Free energy of the six-state Potts antiferromagnet on the square lattice

The infinite square lattice has a site at each integer (x,y). Bonds join sites that differ by (1,0) or (0,1). Each site has one of the colours a, b, c, d, e, f, and δᵢⱼ is 1 for equal colours and 0 otherwise. The Boltzmann weight has a factor (1/6)^δᵢⱼ for each bond. Z sums these weights on a box of N sites with free boundaries. Bound p = lim (ln Z)/N, which is −βf per site.

Bounds are rounded outwards (lower ones down, upper ones up). Gaps and percentages come from the printed numbers.

Label sublattices by x + y mod 2, and give the states a, b, c, d, e, f independent probabilities (1/18, 1/18, 1/18, 5/18, 5/18, 5/18) on sublattice 0; (5/18, 5/18, 5/18, 1/18, 1/18, 1/18) on sublattice 1. By Gibbs–Bogoliubov, p is at least any state's entropy plus its mean log weight, here 1.5492 + (5/27) ln(1/6), so p ≥ 1.2173.

Order the sites by y, then x, and write the weight as a product of one factor W per site, which depends on that site and on a few earlier ones, its shield. Summing over the last site turns its W into a number R(shield), and so on backwards, so each site multiplies Z by between min R and max R. Moving a positive factor from some sites in one W to their translates in another leaves p unchanged, and can make R more even. Site 0 is the origin, and its shield is the first k of 1, 2, … = (−1,0), (0,−1), (1,−1), (2,−1), (3,−1), (−2,0), (4,−1), (−3,0). Shield states are listed up to permuting the colours.

With nothing moved, only the sites that interact with site 0 matter.
W = (1/6)^(δ₀₁ + δ₀₂), so R(aa) = 1/36 + 5 = 181/36, R(ab) = 2×1/6 + 4 = 13/3.
Hence 13/3 ≤ e^p ≤ 181/36, and 1.466 ≤ p ≤ 1.615.

At k = 3, move factors from 1,2 to 0,3.
W = (1/6)^(δ₀₁ + δ₀₂) · (15/13)^(δ₀₃ − δ₁₂), so R(aaa) = 1/36 + 5×13/15 = 157/36, R(aab) = 13/540 + 1 + 4×13/15 = 485/108, R(aba) = R(abb) = 5/26 + 1/6 + 4 = 170/39, R(abc) = 2×1/6 + 15/13 + 3 = 175/39.
Hence 170/39 ≤ e^p ≤ 485/108, and 1.472 ≤ p ≤ 1.503.

At k = 4, move factors from 1,2 to 0,3; 1,3 to 0,4 and 2,3 to 1,0.
W = (1/6)^(δ₀₁ + δ₀₂) · (7/6)^(δ₀₃ − δ₁₂) · (47/48)^(δ₀₁ + δ₀₄ − δ₁₃ − δ₂₃), so R(aaaa) = 0.028 + 5×0.894 = 4.498, R(aaab) = 4.480, R(aaba) = 4.451, R(aabb) = 4.431, R(aabc) = 4.434, R(abaa) = 4.446, R(abab) = R(abbb) = 4.446, R(abac) = 0.19444 + 0.17021 + 1 + 3×1.02128 ≈ 4.428, R(abba) = 4.447, R(abbc) = 4.429, R(abca) = 4.493, R(abcb) = 4.493, R(abcc) = 4.472, R(abcd) = 4.476.
Hence, rounding outwards, 4.428 ≤ e^p ≤ 4.498, and 1.487 ≤ p ≤ 1.504.

Next, arbitrary moved factors are optimized for each side separately, the lower one by a local search. The upper bound is then the Markov entropy decomposition, which replaces the entropy per site by that of a site given its shield. Gaps are relative to Δ = p − 1.1945, the gain over uniformly random states, which is 0.302 at the midpoint of the best bounds.
k | shield states | p ≥ | p ≤ | gap/Δ | time
2 | 2 | 1.466 | 1.615 | 49% | 0.03 s
3 | 5 | 1.472 | 1.501 | 9.6% | 0.04 s
4 | 15 | 1.4943 | 1.4998 | 1.8% | 0.04 s
5 | 52 | 1.4945 | 1.4998 | 1.8% | 0.06 s
6 | 203 | 1.49549 | 1.49643 | 0.31% | 0.1 s
7 | 876 | 1.49552 | 1.49638 | 0.28% | 0.3 s
8 | 4,111 | 1.49606 | 1.49623 | 0.056% | 3 s

Adding (−2,0) at k = 6 divides the gap by 5.6, while adding (3,−1) at k = 5 removes 3.6% of it. The Bethe approximation, 1.4927, lies 1.1% of Δ below the best lower bound. At k = 6, the upper bound is 1.615 with nothing moved, no better with one-site factors, 1.49746 with pairs, 1.49646 with triples and 1.49643 with four-site factors, as with all factors.

The local distribution that attains the k = 8 upper bound has, uncertified, ⟨δᵢⱼ⟩ = 0.031, against 0.093 in the product state. With the weight (1/6)^(δᵢⱼ) changed to w^(δᵢⱼ), w = 10/63 gives p ≤ 1.49332 and w = 7/40 gives p ≤ 1.49929. As p is convex in ln w, with slope 2⟨δᵢⱼ⟩, chords to p ≥ 1.49606 prove 0.0280 ≤ ⟨δᵢⱼ⟩ ≤ 0.0332, averaged over bonds. For the entropy s = p − 2⟨δᵢⱼ⟩ ln(1/6) that means 1.596 ≤ s ≤ 1.616, out of ln 6 = 1.792.